Seven strictly correlated electrons in a row of three model atoms

On a continuous line, the density ρ is a sum of normalized peaks, with weights 3 for exp(−3|x|), 1 for exp(−2|x − 5|) and 3 for exp(−2|x − 10|). Pairs at distance d repel with w = 1/d. V is the least mean repulsion of any plan, a joint distribution of the seven positions with density ρ.

Bounds on the repulsion are rounded outwards (lower ones down, upper ones up). Gaps come from the printed numbers.

Let N(x) be the mean number to the left of x. For falling, convex w, Seidl's plan is optimal (Colombo, De Pascale and Di Marino): draw t uniformly from (0, 1), and put the electrons where N(x) = t, t + 1, t + 2, t + 3, t + 4, t + 5 and t + 6. It keeps the count in every interval as steady as whole numbers allow. Here the electrons' territories meet at x = −0.14, 0.14, 2.22, 7.23, 9.80 and 10.20.

To bound its energy, cut t into K equal slices. Since w is convex, a pair's mean repulsion in a slice is at least w at its mean distance (Jensen), and at most the chord of w there, drawn across all distances that the positions' ranges allow (w at the least, if they are unbounded). For K = 5, with the chords from unrounded positions:
t | ranges of the positions | mean positions | repulsion ≥ | ≤
0 to 0.2 | −∞ to −0.67, −0.14 to −0.07, 0.14 to 0.21, 2.22 to 4.54, 7.23 to 8.99, 9.80 to 9.89, 10.20 to 10.31 | −1.005, −0.104, 0.171, 4.050, 8.521, 9.844, 10.256 | 11.53 | 13.71
0.2 to 0.4 | −0.67 to −0.44, −0.07 to −0.02, 0.21 to 0.31, 4.54 to 4.89, 8.99 to 9.34, 9.89 to 9.97, 10.31 to 10.46 | −0.543, −0.048, 0.255, 4.735, 9.186, 9.928, 10.383 | 13.07 | 13.79
0.4 to 0.6 | −0.44 to −0.31, −0.02 to 0.02, 0.31 to 0.44, 4.89 to 5.11, 9.34 to 9.54, 9.97 to 10.03, 10.46 to 10.66 | −0.37, 0.00, 0.37, 5.00, 9.45, 10.00, 10.55 | 13.41 | 14.07
0.6 to 0.8 | −0.31 to −0.21, 0.02 to 0.07, 0.44 to 0.67, 5.11 to 5.46, 9.54 to 9.69, 10.03 to 10.11, 10.66 to 11.01 | −0.255, 0.048, 0.543, 5.265, 9.617, 10.072, 10.814 | 13.05 | 13.77
0.8 to 1 | −0.21 to −0.14, 0.07 to 0.14, 0.67 to 2.22, 5.46 to 7.23, 9.69 to 9.80, 10.11 to 10.20, 11.01 to ∞ | −0.171, 0.104, 0.997, 5.929, 9.744, 10.156, 11.507 | 11.45 | 13.42

Averaging over the slices, with the last upper bound standing for V in gap/V:
K | V ≥ | V ≤ | gap/V | time
1 | 11.0 | no bound | – | 0.02 s
2 | 12.0 | 20.3 | 66% | 0.02 s
5 | 12.502 | 13.752 | 9.9% | 0.05 s
20 | 12.620 | 12.726 | 0.84% | 0.2 s
100 | 12.6325 | 12.6399 | 0.059% | 0.9 s
500 | 12.63339 | 12.63405 | 0.0052% | 4 s

The dual certificate is the Kantorovich potential u, whose slope at x is the leftward force from the other electrons when one is at x. With u(−∞) = 0, uncertified and from unrounded positions:
x | ρ | N(x) | the others | u′ | u
−1 | 0.22 | 0.075 | −0.1, 0.2, 4.0, 8.5, 9.8, 10.2 | 2.07 | 2.60
0 | 4.5 | 1.500 | −0.4, 0.4, 5.0, 9.5, 10.0, 10.5 | 0.07 | 9.49
1 | 0.22 | 2.925 | −0.2, 0.1, 5.9, 9.8, 10.2, 11.5 | −1.93 | 2.74
2 | 0.014 | 2.998 | −0.1, 0.1, 7.1, 9.8, 10.2, 13.2 | −0.43 | 1.80
3 | 0.019 | 3.009 | −1.7, −0.1, 0.1, 7.6, 9.8, 10.2 | −0.18 | 1.51
4 | 0.14 | 3.068 | −1.0, −0.1, 0.2, 8.5, 9.8, 10.2 | −0.06 | 1.40
5 | 1.0 | 3.500 | −0.4, 0.0, 0.4, 9.5, 10.0, 10.5 | 0.002 | 1.37
6 | 0.14 | 3.933 | −0.2, 0.1, 1.0, 9.8, 10.2, 11.6 | 0.06 | 1.40
7 | 0.026 | 3.995 | −0.1, 0.1, 1.8, 9.8, 10.2, 12.8 | 0.18 | 1.52
8 | 0.057 | 4.026 | −1.3, −0.1, 0.1, 3.5, 9.8, 10.2 | 0.42 | 1.77
9 | 0.41 | 4.203 | −0.7, −0.1, 0.2, 4.5, 9.9, 10.3 | 1.75 | 2.66
10 | 3.0 | 5.500 | −0.4, 0.0, 0.4, 5.0, 9.5, 10.5 | −0.07 | 6.49
11 | 0.41 | 6.797 | −0.2, 0.1, 0.7, 5.5, 9.7, 10.1 | −1.90 | 2.52
12 | 0.055 | 6.973 | −0.1, 0.1, 1.3, 6.4, 9.8, 10.2 | −0.56 | 1.48

Moving the peaks, with their shapes fixed (K = 200):
centres | V ≥ | V ≤
0, 2.5, 5 | 14.9894 | 14.9920
0, 3.75, 7.5 | 13.3819 | 13.3844
0, 7.5, 15 | 11.9109 | 11.9140
0, 10, 20 | 11.5559 | 11.5593